Choosing N-representability conditions beyond P, Q and G: 7 electrons in 8 orbitals of the radical [B]=C=O

The radical CBO (SMILES [B]=C=O). It lies in the xy plane. Bond lengths in Å: B–C 1.40; C–O 1.18. We keep 7 electrons in 8 localized ROHF/6-31G* orbitals of the doublet, and freeze the other 12. Filled in the mean field: 1 = σ(B–C), 2 = πz(C–O), 3 = sp(B). Half filled: 4 = pz(B) + pz(C) − pz(O). Empty: 5 = p(B), 6 = σ*(B–C), 7 = outer sp(B), 8 = outer πz(C–O). Outer orbitals lie beyond the valence shells.

H = Σ h_pq E_pq + ½ Σ (pq|rs)(E_pq E_rs − δ_qr E_ps), where E_pq = a_p†a_q + b_p†b_q, and a and b annihilate up and down electrons. Our bounds are for this finite model, defined by these rounded integrals, with h_pq = h_qp, (pq|rs) = (qp|rs) = (rs|pq) and all others zero. Repulsion integrals under 12 were replaced by their mean field. All energies are in millihartree.
h11 = −3464, h22 = −2743, h33 = −2271, h44 = −2576, h55 = −2275, h66 = −2117, h77 = −1399, h88 = −1378, h13 = −97, h16 = 129, h24 = −147, h28 = 263, h35 = −23, h36 = −165, h37 = 341, h48 = 128, h56 = 12, h57 = 4, h67 = −86
(11|11) = 726, (11|22) = 357, (11|33) = 347, (11|44) = 479, (11|55) = 410, (11|66) = 588, (11|77) = 309, (11|88) = 362, (22|22) = 636, (22|33) = 201, (22|44) = 395, (22|55) = 226, (22|66) = 306, (22|77) = 182, (22|88) = 506, (33|33) = 501, (33|44) = 315, (33|55) = 450, (33|66) = 407, (33|77) = 444, (33|88) = 209, (44|44) = 417, (44|55) = 341, (44|66) = 425, (44|77) = 282, (44|88) = 363, (55|55) = 491, (55|66) = 436, (55|77) = 398, (55|88) = 233, (66|66) = 548, (66|77) = 366, (66|88) = 311, (77|77) = 418, (77|88) = 191, (88|88) = 444
(12|12) = 14, (14|14) = 67, (15|15) = 20, (16|16) = 111, (18|18) = 20, (24|24) = 93, (28|28) = 85, (34|34) = 24, (35|35) = 83, (36|36) = 42, (37|37) = 84, (46|46) = 24, (48|48) = 45, (56|56) = 32, (57|57) = 21, (67|67) = 18
(11|16) = −81, (11|24) = 90, (11|28) = −52, (11|36) = 67, (11|37) = −70, (11|48) = −85, (11|67) = 23, (22|16) = −59, (22|24) = −110, (22|28) = −116, (22|35) = 12, (22|36) = 31, (22|37) = −19, (22|48) = 49, (22|67) = 13, (33|16) = 52, (33|24) = 41, (33|28) = −13, (33|36) = −39, (33|37) = −108, (33|48) = −22, (33|67) = 25, (44|16) = −34, (44|24) = 24, (44|28) = −56, (44|36) = 39, (44|37) = −55, (44|48) = −25, (44|67) = 16, (55|13) = 16, (55|16) = 55, (55|24) = 46, (55|28) = −17, (55|37) = −96, (55|48) = −30, (55|67) = 22, (66|16) = −26, (66|24) = 73, (66|28) = −40, (66|36) = 31, (66|37) = −91, (66|48) = −65, (66|67) = 27, (77|16) = 50, (77|24) = 35, (77|36) = −38, (77|37) = −90, (77|48) = −19, (77|67) = 23, (88|16) = −52, (88|24) = −63, (88|28) = −77, (88|36) = 30, (88|37) = −22, (88|48) = 23, (88|67) = 13
(12|14) = 29, (12|18) = −14, (13|16) = 21, (14|18) = −30, (14|34) = 14, (14|68) = 15, (15|35) = 24, (15|56) = 23, (16|24) = −15, (16|28) = 16, (16|36) = −15, (16|37) = −24, (16|48) = 18, (24|28) = 43, (24|48) = −50, (28|48) = −27, (34|46) = 14, (35|56) = 28, (37|67) = −28

How cheaply can we bound the energy E of the lowest doublet to within 2? The variational 2-RDM (two-electron reduced density matrix) lower bound, or bootstrap, is a semidefinite program. Its unknowns are the one- and two-body moments (expectation values), and it minimizes ⟨H⟩ under conditions that the true state meets. The moments that it finds, the minimizer, need not be those of any state. They can be taken real, and averaged over spin rotations and the changes of orbitals' signs that leave H unchanged. For an open shell, averaging over rotations makes the program smaller but the bound weaker. We start with the sum rules ⟨N⟩ = 7, ⟨E_pq N⟩ = 7⟨E_pq⟩ and ⟨S²⟩ = ¾, and with ⟨O†O⟩ ≥ 0 for every O that removes two electrons (the P condition), adds two (Q) or moves one (G). At each step we try further conditions, going on to larger ones, up to a limit, if none gains much. We shortlist them by their results, and from that list keep the cheapest that meets the target, or else the cheapest that gains at least half as much as the best.

For orbital 1, say, n1 = E11, m1 = 2 − n1, q1 = n1 − 1, S1 is its spin, and z1, s1 and d1 project on zero, single and double occupation. A configuration lists the number of electrons in each orbital. The upper bound comes from a truncated configuration-interaction (CI) trial state, here CISD (up to two electrons moved from 22210000), at −11920.57. Its main configurations, with their weights rounded down, are 22210000 95.1%, 22012000 3.6%, 22010020 0.29%, 21210001 0.20%, 02210200 0.19%, 20210002 0.11%. We build several such states with the help of full CI, which is affordable here, and pick one with a small error. Full CI also guides the search, by showing how much is left to gain. Numbers are computed in floating point unless they are called proved. Proved bounds are rounded outwards. Unproved energies and gains can be off by 1 in their last digit, as we round them so that they add up. Working uses the printed numbers, an expectation value given without working uses the unrounded moments, and a 0 may be a small number rounded.

Step 1. P, Q and G give −11930.16, which leaves a gap of 9.59. We show a few of the moments, rounded, in units of 10⁻⁴. We mostly pick ones that differ a lot from the trial state's, or that a test below depends on.
moment | meaning | trial state | minimizer
d6 | σ*(B–C) doubly occupied | 26 | 55
d8 | outer πz(C–O) doubly occupied | 13 | 35
S3·S4 | spin correlation of sp(B) and orbital 4 | −4 | 171
S4·S5 | spin correlation of orbital 4 and p(B) | 0 | −91
S4·S6 | spin correlation of orbital 4 and σ*(B–C) | −2 | −42
S4·S8 | spin correlation of orbital 4 and outer πz(C–O) | −12 | −39
E61² | a pair from σ(B–C) to σ*(B–C) | −858 | −1191
Against the trial state, the minimizer changes the terms of H that move no electrons by +13.4. Among the others, it saves most on moving a pair from σ(B–C) to σ*(B–C) (−3.7), then an electron from sp(B) to σ*(B–C) (−3.1), then an electron from πz(C–O) to outer πz(C–O) (−2.3).

Erdahl's T1 condition is ⟨O†O + OO†⟩ ≥ 0 for any sum O of products of three annihilators. The three-body terms cancel. T2 is like T1, but for products of a creator followed by two annihilators. The negative eigenvalues of the whole T1 matrix, over spin orbitals, add up to −1981 in those units, with most weight on products of the orbitals 345 (21%), 136 (11%), 146 (8%) and 248 (7%). Those of T2 add up to −7585, led by 3†34 (6%), 4†35 (4%), 5†16 (4%) and 6†46 (4%).

To find the numbered tests, we scan thousands of simple inequalities at the minimizer, and pick a few that it breaks, favouring short ones with a large estimated gain.

(1) The spin of orbital 4 can couple to outer πz(C–O) only while that holds one electron, and S4·S8 is −¾ in a singlet and ¼ in a triplet. So S4·S8 ≥ −¾ s8.
⟨¾ s8 + S4·S8⟩ = ¾(5) + (−39) ≈ −35, which is impossible. The trial state gives 10.9. Mixing in 35/45.9 ≈ 76% of the trial state would repair it, so alone it can close at most that much of the gap.

(2) An odd number of electrons in orbital 4 leaves a net spin. With Y = q4 and T = S4 + 2 S6 + 2 S8, Y + 2Tz is odd, so its square is at least 1, and averaging over rotations gives 3Y² + 4T² ≥ 3.
⟨Y²⟩ = ⟨1 − s4⟩ = 10000 − 9865 = 135
⟨T²⟩ = ⟨¾ s4 + 3 s6 + 3 s8 + 4 S4·S6 + 4 S4·S8 + 8 S6·S8⟩ = ¾(9865) + 3(7) + 3(5) + 4(−42) + 4(−39) + 8(0) ≈ 7111
⟨3Y² + 4T² − 3⟩ = 3(135) + 4(7111) − 30000 = −1151, which is impossible. The trial state gives 299.

Braces limit O to some orbitals. Three sets in braces give the orbitals for each of O's three factors. Doublet or quartet limits O to that spin. We can ask that a few orbitals have a positive reduced density matrix, with only the electron numbers and spins that the other orbitals can complete. Its higher moments are new unknowns, shared with any other condition on those orbitals.
A condition's cost is its number of Lagrange multipliers: one for an equation or inequality, and r(r + 1)/2 for each spin block with r rows, which makes 6304 for P, Q and G. Its least eigenvalue is that of its matrix at the current minimizer, in the moments' units, with a row for each distinct product of operators. Its gain is the rise in the bound when we add it and solve again. A density matrix has a row for each allowed state. Higher moments are chosen to make the least eigenvalue as large as possible, even where kept conditions share them.
To search for good orbitals for a type of condition, we estimate the gains of many choices, solve with up to three of the most promising, and list the best. Other candidates may just take the orbitals of a numbered test. In all we solve with 11 conditions, and list 7.
condition | cost | least eigenvalue | gain
(1) alone | 1 | – | 0.61
density matrix of {4,8} | 15 | −5.8 | 0.62
density matrix of {4,6,8} | 105 | −1.6 | 0.98
quartet T2 on {2,4,6,8} | 300 | −34 | 2.20
T2 on {2,3,6,8}†{4}{2,6,8} | 378 | −34 | 1.90
quartet T1 on {1,2,3,4,5,6,8} | 630 | −28 | 1.80
T1 on {1,2,4,6,8} | 875 | −31 | 2.66
We keep quartet T2 on {2,4,6,8}, and the gap falls to 7.39.

Step 2.
moment | meaning | trial state | minimizer
z3 | sp(B) empty | 403 | 456
m3n5 | holes in sp(B) times electrons in p(B) | 1481 | 1804
S3·S4 | spin correlation of sp(B) and orbital 4 | −4 | 209
S4·S5 | spin correlation of orbital 4 and p(B) | 0 | −198
E61² | a pair from σ(B–C) to σ*(B–C) | −858 | −1139

The negative eigenvalues of T1 add up to −1614, led by 345 (31%), 136 (12%), 445 (6%) and 146 (6%). Those of T2 add up to −5957, led by 3†34 (9%), 4†35 (7%), 5†45 (6%) and 5†16 (4%).

(3) An odd number of electrons in sp(B), orbital 4, p(B) and outer sp(B) leaves a net spin. With Y = m3 − q4 − n5 − n7 and T = S3 − S4 − S5 − S7, Y + 2Tz is odd, so 3Y² + 4T² ≥ 3.
⟨Y²⟩ = ⟨1 + m3 + n5 + n7 + 2 z3 − s4 + 2 d5 + 2 d7 − 2 m3q4 − 2 m3n5 − 2 m3n7 + 2 q4n5 + 2 q4n7 + 2 n5n7⟩ = 10000 + 1106 + 944 + 72 + 2(456) − 9883 + 2(430) + 2(34) − 2(−40) − 2(1804) − 2(139) + 2(−115) + 2(−14) + 2(2) = 19
⟨T²⟩ = ⟨¾ s3 + ¾ s4 + ¾ s5 + ¾ s7 − 2 S3·S4 − 2 S3·S5 − 2 S3·S7 + 2 S4·S5 + 2 S4·S7 + 2 S5·S7⟩ = ¾(195) + ¾(9883) + ¾(84) + ¾(4) − 2(209) − 2(20) − 2(−4) + 2(−198) + 2(−38) + 2(0) = 6702.5
⟨3Y² + 4T² − 3⟩ = 3(19) + 4(6702.5) − 30000 = −3133, which is impossible. The trial state gives 202.

(4) The spin of orbital 4 can couple to sp(B) only while that holds one electron. So S3·S4 ≤ ¼ s3.
⟨¼ s3 − S3·S4⟩ = ¼(195) − 209 ≈ −160, which is impossible. The trial state gives 7.3.

Three-positivity is ⟨O†O⟩ ≥ 0 for every O with terms of degree one and three, with the three-body moments as new unknowns.
We solve with 13 conditions, and list 9.
condition | cost | least eigenvalue | gain
(3) alone | 1 | – | 0.41
density matrix of {3,4} | 15 | −80 | 0.37
quartet T2 on {1,3,5,6} | 300 | −41 | 1.01
quartet T1 on {1,2,3,4,5,6,8} | 630 | −26 | 0.42
T2 on {3,4,6}†{3,6}{1,2,4} | 837 | −250 | 1.34
T1 on {1,2,4,6,8} | 875 | −16 | 1.13
T1 on {1,3,4,5,6} | 875 | −248 | 2.05
density matrix of {3,4,5,7} | 944 | −5.0 | 0.68
three-positivity on {3,4,6} | 1094 | −150 | 1.41
We keep T2 on {3,4,6}†{3,6}{1,2,4}, and the gap falls to 6.05.

Step 3.
moment | meaning | trial state | minimizer
q4 | excess electrons in orbital 4 | 8 | 158
s4 | orbital 4 singly occupied | 9987 | 9832
m3n6 | holes in sp(B) times electrons in σ*(B–C) | 32 | 167
S4·S5 | spin correlation of orbital 4 and p(B) | 0 | −104
E61² | a pair from σ(B–C) to σ*(B–C) | −858 | −1090

The negative eigenvalues of T1 add up to −1163, led by 136 (17%), 345 (12%), 445 (11%) and 248 (6%). Those of T2 add up to −4131, led by 5†16 (6%), 5†45 (4%), 1†13 (3%) and 3†16 (3%).

(5) An odd number of electrons in σ(B–C), sp(B) and σ*(B–C) leaves a net spin. With Y = m1 + m3 − n6 − 1 and T = S1 + S3 + S6, Y + 2Tz is odd, so 3Y² + 4T² ≥ 3.
⟨Y²⟩ = ⟨1 − m1 − m3 + 3 n6 + 2 z1 + 2 z3 + 2 d6 + 2 m1m3 − 2 m1n6 − 2 m3n6⟩ = 10000 − 111 − 1105 + 3(102) + 2(49) + 2(433) + 2(41) + 2(67) − 2(186) − 2(167) = 9564
⟨T²⟩ = ⟨¾ s1 + ¾ s3 + ¾ s6 + 2 S1·S3 + 2 S1·S6 + 2 S3·S6⟩ = ¾(13) + ¾(239) + ¾(20) + 2(−4) + 2(−10) + 2(1) = 178
⟨3Y² + 4T² − 3⟩ = 3(9564) + 4(178) − 30000 = −596, which is impossible. The trial state gives 43.

(6) X = q4 + n8 − m2, the electrons in πz(C–O), orbital 4 and outer πz(C–O) less 3, takes integer values, so X² ≥ X.
⟨X⟩ = ⟨q4 + n8 − m2⟩ = 158 + 69 − 77 = 150
⟨X²⟩ = ⟨1 + m2 + n8 + 2 z2 − s4 + 2 d8 − 2 m2q4 − 2 m2n8 + 2 q4n8⟩ = 10000 + 77 + 69 + 2(24) − 9832 + 2(20) − 2(35) − 2(114) + 2(4) = 112
⟨½X(X − 1)⟩ = ½(112) − ½(150) = −19, which is impossible. The trial state gives 1.9.

We solve with 14 conditions, and list 10.
condition | cost | least eigenvalue | gain
(5) alone | 1 | – | 0.22
(6) for every choice of orbitals | 56 | – | 0.04
(5) for every choice of orbitals | 56 | – | 0.29
density matrix of {2,4,8} | 105 | −0.49 | 0.74
T1 on {1,2,4,8} | 220 | −13 | 0.69
quartet T2 on {1,3,5,6} | 300 | −36 | 0.96
quartet T1 on {1,2,3,4,5,6,8} | 630 | −25 | 0.42
T1 on {1,3,4,5,6} | 875 | −69 | 1.01
three-positivity on {1,3,6} | 1094 | −28 | 1.52
T2 on {1,3,5,6}†{1,6}{1,3,5} | 1200 | −36 | 1.13
We keep quartet T2 on {1,3,5,6}, and the gap falls to 5.09.

Step 4.
moment | meaning | trial state | minimizer
d5 | p(B) doubly occupied | 371 | 407
q4 | excess electrons in orbital 4 | 8 | 93
m3n5 | holes in sp(B) times electrons in p(B) | 1481 | 1673
S4·S5 | spin correlation of orbital 4 and p(B) | 0 | −103
E61² | a pair from σ(B–C) to σ*(B–C) | −858 | −1027
Against the trial state, the minimizer changes the terms of H that move no electrons by +8.0. Among the others, it saves most on moving a pair from σ(B–C) to σ*(B–C) (−1.9), then an electron from sp(B) to σ*(B–C) (−1.4), then two electrons from σ(B–C) to orbital 4 and outer πz(C–O) (−1.3).

The negative eigenvalues of T1 add up to −885, led by 345 (12%), 146 (7%), 248 (7%) and 136 (7%). Those of T2 add up to −3124, led by 5†45 (6%), 4†35 (3%), 7†16 (3%) and 4†16 (3%).

(7) The spin of p(B) can't pair fully with πz(C–O) and orbital 4 at once. They have spin j ≤ 1, and its product with a spin ½ is at least −(j + 1)/2. So S5·(S2 + S4) ≥ −s5.
⟨s5 + S2·S5 + S4·S5⟩ = 42 + (−4) + (−103) = −65, which is impossible. The trial state gives 0.7.

(8) X = m1 + m3 − n5 − n6, or 4 less the electrons in σ(B–C), sp(B), p(B) and σ*(B–C), takes integer values, so X² ≥ X.
⟨X⟩ = ⟨m1 + m3 − n5 − n6⟩ = 101 + 1011 − 857 − 95 = 160
⟨X²⟩ = ⟨m1 + m3 + n5 + n6 + 2 z1 + 2 z3 + 2 d5 + 2 d6 + 2 m1m3 − 2 m1n5 − 2 m1n6 − 2 m3n5 − 2 m3n6 + 2 n5n6⟩ = 101 + 1011 + 857 + 95 + 2(43) + 2(430) + 2(407) + 2(36) + 2(93) − 2(72) − 2(164) − 2(1673) − 2(130) + 2(52) = 108
⟨½X(X − 1)⟩ = ½(108) − ½(160) = −26, which is impossible. The trial state gives 31. So alone it can close at most 26/57 ≈ 46% of the gap.

We solve with 19 conditions, and list 12.
condition | cost | least eigenvalue | gain
(8) alone | 1 | – | 0.05
density matrix of {2,4,5} | 105 | −3.0 | 0.04
(7) for every choice of orbitals | 168 | – | 0.04
quartet T1 on {1,2,3,4,6,8} | 210 | −9.5 | 0.12
T2 on {1,3,6}†{4}{1,3,6} | 216 | −35 | 0.29
density matrices of all pairs | 420 | −12 | 0.17
T1 on {1,3,4,6,8} | 875 | −20 | 0.70
three-positivity on {1,3,6} | 1094 | −16 | 0.67
quartet T2 on {1,3,4,6,7} | 1275 | −14 | 0.48
density matrices of {1,2,4,8} and {1,3,4,6} | 1888 | −1.3 | 3.13
quartet T2 on {1,2,3,4,5,6,7}†{1,4,6,7}{3,4,6,7} | 2485 | −14 | 0.50
T1 on {1,3,4,6,7,8} | 2695 | −27 | 0.76
We keep the density matrices of {1,2,4,8} and {1,3,4,6}, and the gap falls to 1.96.

T2′ extends T2 by letting each of its two squares add its own single annihilators, on any of the same orbitals, to O.
These four additions cost 3325, and meet the target. Leaving out each addition in turn would lose 0.00, 0.00, 0.04 and 3.13. So T2 on {3,4,6}†{3,6}{1,2,4}, the costliest that the target can spare, could now be dropped, which would save 837 and leave a gap of 1.96. For comparison, P, Q and G would leave 4.19 with all of T1 at a cost of 15792, or 1.03 with all of T2′ at a cost of 164856.

For the member of the multiplet with Sz = S, which S₊ annihilates, instead of the average over rotations, P, Q and G alone would cost 18200 and leave an energy gap of 5.08.

For the conditions that we kept, the Lagrange multipliers write H as a constant plus terms with nonnegative expectation values (a sum-of-squares certificate, too long to print). Rounding them and the trial state, checking in exact arithmetic and rounding the result outwards proves −11922.54 ≤ E ≤ −11920.57.
Evaluating the certificate in the trial state shows where the remaining gap is, rounded so as to add up: 0.10 in P, 0.26 in Q, 0.94 in G, 0.03 in quartet T2 on {1,3,5,6} and 0.63 in the density matrices of {1,2,4,8} and {1,3,4,6}. The other conditions have under 0.01 each. Full CI gives −11921.45, so 0.88 of the gap is the trial state's own error.